The one-dimensional soft-Coulomb model of He₃³⁺

Three electrons on a continuous line repel by w(r) = 1/√(r² + 0.25), in atomic units. Fixed nuclei of charges 2, 2 and 2 at x = −3, 0 and 3 attract each with v(x) = −2/√((x + 3)² + 0.25) − 2/√(x² + 0.25) − 2/√((x − 3)² + 0.25). E is the lowest doublet, and E′ the lowest quartet. Nuclear repulsion is not included.

Bounds, including those on v, orbital energies and Onsager's cost, are rounded outwards (lower ones down, upper ones up). Gaps come from the printed numbers.

Cutting the line at ±7 with Neumann conditions can only lower E, and v ≥ −0.981 outside. With one, two or three electrons out there, their repulsion dropped and the rest bounded as below, the energy is at least −7.439 − 0.981 = −8.420, −4.055 − 2 × 0.981 = −6.017 or −3 × 0.981 = −2.943. So a lower bound for |x| < 7 holds on the whole line, up to −8.420.

At the nuclei, v(0) = −2/√9.25 − 4 − 2/√9.25 = −5.315 and v(3) = −2/√36.25 − 2/√9.25 − 4 = −4.990. Inside the cuts, orbitals 1 to 5 have energies of at least −4.055, −3.718, −3.689, −2.590, −2.144. Dropping w gives E ≥ −2 × 4.055 − 3.718 = −11.828.

Onsager: w is positive definite, so the three electrons with countercharges 0.7, 0.9 and 0.7 at −3, 0 and 3 have energy ≥ 0, self-terms included. In place of their repulsion, v becomes −1.3/√((x + 3)² + 0.25) − 1.1/√(x² + 0.25) − 1.3/√((x − 3)² + 0.25), at a cost of ½(3 + 0.7² + 0.9² + 0.7²)w(0) + 1.26w(3) + 0.49w(6) ≤ 5.286. The new levels inside the cuts give E ≥ −2 × 2.320 − 2.226 − 5.286 = −12.152, worse than dropping w.

A preliminary trial state gives E ≤ −10.56. Bazley's inequality w ≥ P[P(w + c)⁻¹P]⁻¹P − c holds for any projection P and shift c > 0. If P keeps the orbital products with energy under the cutoff −10.56 + 3c, all others stay at or above −10.56, and a finite matrix gives the bound. Projected singly, the pairs in the orbitals (1,1,2), even or odd under exchange, would trade means for harmonic means:
pair | number | ⟨w⟩ | 1/⟨1/(w + 0.05)⟩ − 0.05
(1,1) even | 1 | 1.266 | 0.992
(1,2) odd | 1.5 | 0.401 − 0.036 ≈ 0.365 | 0.332
(1,2) even | 0.5 | 0.401 + 0.036 ≈ 0.437 | 0.365
First order is about −11.828 + 1.266 + 1.5 × 0.365 + 0.5 × 0.437 ≈ −9.796. The cutoff −10.41 keeps nine doublets and gives −10.609. The best trial state's main configurations in the first eight orbitals have these uncertified weights.
orbitals | energy | in that matrix's lowest state | in the best trial state
(1,2,3) | −4.055 − 3.718 − 3.689 = −11.462 | 0.8251 | 0.8226
(1,1,2) | −2 × 4.055 − 3.718 = −11.828 | 0.1391 | 0.1374
(2,3,3) | −3.718 − 2 × 3.689 = −11.096 | 0.0349 | 0.0275
(1,3,4) | −4.055 − 3.689 − 2.590 = −10.334 | left out | 0.0065
(1,2,5) | −4.055 − 3.718 − 2.144 = −9.917 | left out | 0.0029
(1,1,4) | −2 × 4.055 − 2.590 = −10.700 | 0.0009 | 0.0012
(2,3,5) | −3.718 − 3.689 − 2.144 = −9.551 | left out | 0.0006
all others | – | under 0.0005 | 0.0013

Rayleigh–Ritz with walls at ±7 gives upper bounds, and gaps are relative to w's effect, 1.26.
c | cutoff | Neumann states | lower | upper | gap | time
0.05 | −10.41 | 9 | −10.609 | −10.548 | 4.8% | 30 ms
0.3 | −9.66 | 23 | −10.5743 | −10.5654 | 0.71% | 30 ms
0.7 | −8.46 | 64 | −10.5709 | −10.5687 | 0.17% | 30 ms
1.5 | −6.06 | 229 | −10.56975 | −10.56950 | 0.020% | 60 ms
3 | −1.56 | 892 | −10.569615 | −10.569562 | 0.0042% | 0.35 s
So −10.569615 ≤ E ≤ −10.569562. The trial state has ⟨Σw⟩ ≈ 0.915 and largest natural occupations 1.252, 1.000, 0.747, 0.001, with 0.994, 1.012 and 0.994 electrons nearest to x = −3, 0 and 3.

The same method encloses the other state.
state | bound without w (inside the cuts) | main orbitals and weight | lower | upper | minus E
lowest quartet | −11.462 | (1,2,3), 99% | −10.553626 | −10.553610 | [0.015936, 0.016005]

Moving the three nuclei gives:
spacings | nuclear repulsion | that plus E | E′ − E
2, 2 | 8w(2) + 4w(4) = 4.8728 | [−7.16110, −7.16019] | [0.30990, 0.31143]
2.5, 2.5 | 8w(2.5) + 4w(5) = 3.9339 | [−7.19171, −7.19104] | [0.07918, 0.08003]
3, 3 | 8w(3) + 4w(6) = 3.2947476 | [−7.274868, −7.274814] | [0.015936, 0.016005]
3.5, 3.5 | 8w(3.5) + 4w(7) = 2.8327 | [−7.36310, −7.36307] | [0.00280, 0.00286]
4.5, 4.5 | 8w(4.5) + 4w(9) = 2.2107 | [−7.49971, −7.49969] | [0.00006, 0.00009]
The total falls at each step outwards.